Cluster expansion of a lattice gas on the close-packed bilayer: how to share the energy among clusters

The infinite close-packed bilayer consists of the integer points (x, y, z) with z = 0 or 1 and x − y ≡ z mod 3, with metric R² = x² + xy + y² + 2z². Each site has an occupation n = 0 or 1, and H = Σ V nᵢnⱼ + Σ W nᵢnⱼnₖ − Σ μ nᵢ, counting each pair once, with couplings labelled by symmetry class. W acts on every image of the equilateral triangle (0,0,0), (1,1,0), (−1,2,0) (1 per site).

class | R² | example | pairs per site
1 | 3 | (0,0,0) to (1,1,0), Δz = 0 | 3
1′ | 3 | (0,0,0) to (1,0,1), Δz = ±1 | 3/2

Bound the ground-state energy per site, E₀, for (V₁, V₁′, W, μ) = (5, 5, 2, 3), (5, 3, 2, 12) and (3, 3, −1, 15).

With spatial averages θ = ⟨n⟩, P = ⟨nᵢnⱼ⟩ and T = ⟨nᵢnⱼnₖ⟩, the energy per site is E = 3V₁P₁ + (3/2)V₁′P₁′ + WT − μθ. If a cluster's energy ε averages to E over its symmetry images, then E₀ ≥ min ε. Equal shares divide each coefficient by the number of such terms in the cluster. Optimized shares, from a linear program, move weight between terms that are congruent under the lattice's symmetries. Consistent marginals also allow differences of congruent products that are not in H, which average to zero too. Every bound is checked exactly on all states. The clusters need not be nested, and a site's letter also stands for its value.

sites | cluster | terms in θ, P₁, P₁′, T | states up to symmetry
6 | a (0,0,0), b (1,1,0), c (−1,2,0), d (1,0,1), e (−1,1,1), f (0,2,1) | 6, 6, 6, 2 | 13
7 | a (1,−2,0), b (2,−1,0), c (0,0,0), d (3,0,0), e (1,1,0), f (−1,2,0), g (1,0,1) | 7, 9, 3, 3 | 40
8 | a (2,−1,0), b (0,0,0), c (3,0,0), d (1,1,0), e (0,−1,1), f (−2,0,1), g (1,0,1), k (−1,1,1) | 8, 10, 5, 2 | 88
10 | a (2,−1,0), b (0,0,0), c (3,0,0), d (1,1,0), e (−1,2,0), f (2,2,0), g (0,3,0), k (1,0,1), l (2,1,1), m (0,2,1) | 10, 15, 9, 3 | 208
12 | a (2,−1,0), b (0,0,0), c (−2,1,0), d (1,1,0), e (−1,2,0), f (0,3,0), g (0,−1,1), k (1,0,1), l (−1,1,1), m (2,1,1), o (0,2,1), p (−2,3,1) | 12, 18, 12, 2 | 430

The 7-site cluster can be checked by hand. The table below lists its states up to symmetry, with their sums of the terms in θ, P₁, P₁′, T, and their energies.
For (5, 5, 2, 3), equal shares for (θ, P₁, P₁′, T) are (−3/7, 5/3, 5/2, 2/3), which gives ε₁ ≥ −12/7. Adding −(9/28)g + (3/7)(a + d + f) − (9/28)(b + c + e), which averages to 0, gives ε₁′ ≥ −3/4.
For (5, 3, 2, 12), equal shares are (−12/7, 5/3, 3/2, 2/3), which gives ε₂ ≥ −48/7. Adding (3/14)g + (22/21)(a + d + f) − (47/42)(b + c + e) − (1/4)(ab + ac + bd + cf + de + ef) + (1/2)(bc + be + ce), which averages to 0, gives ε₂′ ≥ −7/2.
For (3, 3, −1, 15), equal shares are (−15/7, 1, 3/2, −1/3), which gives ε₃ ≥ −60/7. Adding −(27/56)g + (85/56)(a + d + f) − (19/14)(b + c + e) − (3/8)(ab + ac + bd + cf + de + ef) + (3/4)(bc + be + ce), which averages to 0, gives ε₃′ ≥ −21/4.

abcdefg | sums of its terms | 42ε₁ | 12ε₁′ | 42ε₂ | 12ε₂′ | 42ε₃ | 24ε₃′
0000000 | 0, 0, 0, 0 | 0 | 0 | 0 | 0 | 0 | 0
0000001 | 1, 0, 0, 0 | −18 | −9 | −72 | −18 | −90 | −63
0000010 | 1, 0, 0, 0 | −18 | 0 | −72 | −8 | −90 | −15
0000011 | 2, 0, 0, 0 | −36 | −9 | −144 | −26 | −180 | −78
0000100 | 1, 0, 0, 0 | −18 | −9 | −72 | −34 | −90 | −84
0000101 | 2, 0, 1, 0 | 69 | 12 | −81 | −34 | −117 | −111
0000110 | 2, 1, 0, 0 | 34 | 11 | −74 | −25 | −138 | −84
0000111 | 3, 1, 1, 0 | 121 | 32 | −83 | −25 | −165 | −111
0001010 | 2, 0, 0, 0 | −36 | 0 | −144 | −16 | −180 | −30
0001011 | 3, 0, 0, 0 | −54 | −9 | −216 | −34 | −270 | −93
0001110 | 3, 2, 0, 0 | 86 | 31 | −76 | −16 | −186 | −84
0001111 | 4, 2, 1, 0 | 173 | 52 | −85 | −16 | −213 | −111
0010100 | 2, 1, 0, 0 | 34 | 2 | −74 | −42 | −138 | −126
0010101 | 3, 1, 2, 0 | 226 | 53 | −20 | −24 | −102 | −117
0010110 | 3, 3, 0, 1 | 184 | 50 | 22 | −8 | −158 | −119
0010111 | 4, 3, 2, 1 | 376 | 101 | 76 | 10 | −122 | −110
0011000 | 2, 0, 0, 0 | −36 | −9 | −144 | −42 | −180 | −99
0011001 | 3, 0, 1, 0 | 51 | 12 | −153 | −42 | −207 | −126
0011010 | 3, 1, 0, 0 | 16 | 11 | −146 | −33 | −228 | −99
0011011 | 4, 1, 1, 0 | 103 | 32 | −155 | −33 | −255 | −126
0011100 | 3, 2, 0, 0 | 86 | 22 | −76 | −33 | −186 | −126
0011101 | 4, 2, 2, 0 | 278 | 73 | −22 | −15 | −150 | −117
0011110 | 4, 4, 0, 1 | 236 | 70 | 20 | 1 | −206 | −119
0011111 | 5, 4, 2, 1 | 428 | 121 | 74 | 19 | −170 | −110
0110100 | 3, 3, 0, 0 | 156 | 33 | −6 | −24 | −144 | −126
0110101 | 4, 3, 3, 0 | 453 | 114 | 111 | 12 | −45 | −81
0110110 | 4, 5, 0, 1 | 306 | 81 | 90 | 10 | −164 | −119
0110111 | 5, 5, 3, 1 | 603 | 162 | 207 | 46 | −65 | −74
0111010 | 4, 3, 0, 0 | 138 | 42 | −78 | −24 | −234 | −126
0111011 | 5, 3, 2, 0 | 330 | 93 | −24 | −6 | −198 | −117
0111110 | 5, 7, 0, 2 | 456 | 129 | 186 | 44 | −184 | −112
0111111 | 6, 7, 3, 2 | 753 | 210 | 303 | 80 | −85 | −67
1001010 | 3, 0, 0, 0 | −54 | 0 | −216 | −24 | −270 | −45
1001011 | 4, 0, 0, 0 | −72 | −9 | −288 | −42 | −360 | −108
1001110 | 4, 2, 0, 0 | 68 | 31 | −148 | −24 | −276 | −99
1001111 | 5, 2, 1, 0 | 155 | 52 | −157 | −24 | −303 | −126
1011110 | 5, 5, 0, 1 | 288 | 90 | 18 | 10 | −254 | −119
1011111 | 6, 5, 2, 1 | 480 | 141 | 72 | 28 | −218 | −110
1111110 | 6, 9, 0, 3 | 606 | 177 | 282 | 78 | −204 | −105
1111111 | 7, 9, 3, 3 | 903 | 258 | 399 | 114 | −105 | −60

For (5, 5, 2, 3), take particles only at (0,0,0), (0,2,1), with periods (2,2,0), (−2,4,0) (8-site cell). Its moments (θ, P₁, P₁′, T) are (1/4, 0, 0, 0), so E₀ ≤ −3/4. The table gives a lowest state of each cluster under equal shares, and its lower bounds. Gaps, in brackets, are relative to the ordering energy (a uniformly random configuration’s energy minus this one’s), 35/8 + 3/4 = 41/8. Consistent marginals gain nothing over optimized shares on these clusters. An entry “same” repeats the bound to its left.

sites | lowest state | equal | optimized
6 | 001100 | −1 (4.9%) | same
7 | 1001011 | −12/7 (19%) | −3/4
8 | 00100110 | −9/8 (7.3%) | −3/4
10 | 0000110100 | −9/10 (2.9%) | −3/4
12 | 101001100101 | −3/2 (15%) | −3/4

So E₀ = −3/4. On 7 sites equal shares pick 1001011, which, averaged over the cluster's symmetries, gives ⟨b⟩ = 0 but ⟨g⟩ = 1, although these are congruent.

For (5, 3, 2, 12), take particles only where x ≡ 0 mod 3 (6-site cell). Its moments are (1/3, 0, 1/9, 0), so E₀ ≤ −7/2. Gaps, in brackets, are relative to the ordering energy, −7/8 + 7/2 = 21/8. Consistent marginals gain nothing over optimized shares on these clusters.

sites | lowest state | equal | optimized
6 | 001100 | −4 (19%) | same
7 | 1001011 | −48/7 (128%) | −7/2
8 | 01100110 | −51/10 (61%) | −7/2
10 | 0110001001 | −43/10 (30%) | −7/2
12 | 101001100101 | −6 (95%) | −7/2

So E₀ = −7/2.

For (3, 3, −1, 15), take particles only where x + y ≡ 0 mod 2 (4-site cell). Its moments are (1/2, 1/6, 1/6, 0), so E₀ ≤ −21/4. Gaps, in brackets, are relative to the ordering energy, −17/4 + 21/4 = 1. Consistent marginals gain nothing over optimized shares on these clusters.

sites | lowest state | equal | optimized
6 | 011110 | −11/2 (25%) | same
7 | 1001011 | −60/7 (332%) | −21/4
8 | 10111101 | −137/20 (160%) | −21/4
10 | 0110011101 | −31/5 (95%) | −21/4
12 | 101001100101 | −15/2 (225%) | −21/4

So E₀ = −21/4.

The linear programs for the two largest clusters took 0.1 s on 10 sites and 0.2 s on 12 sites.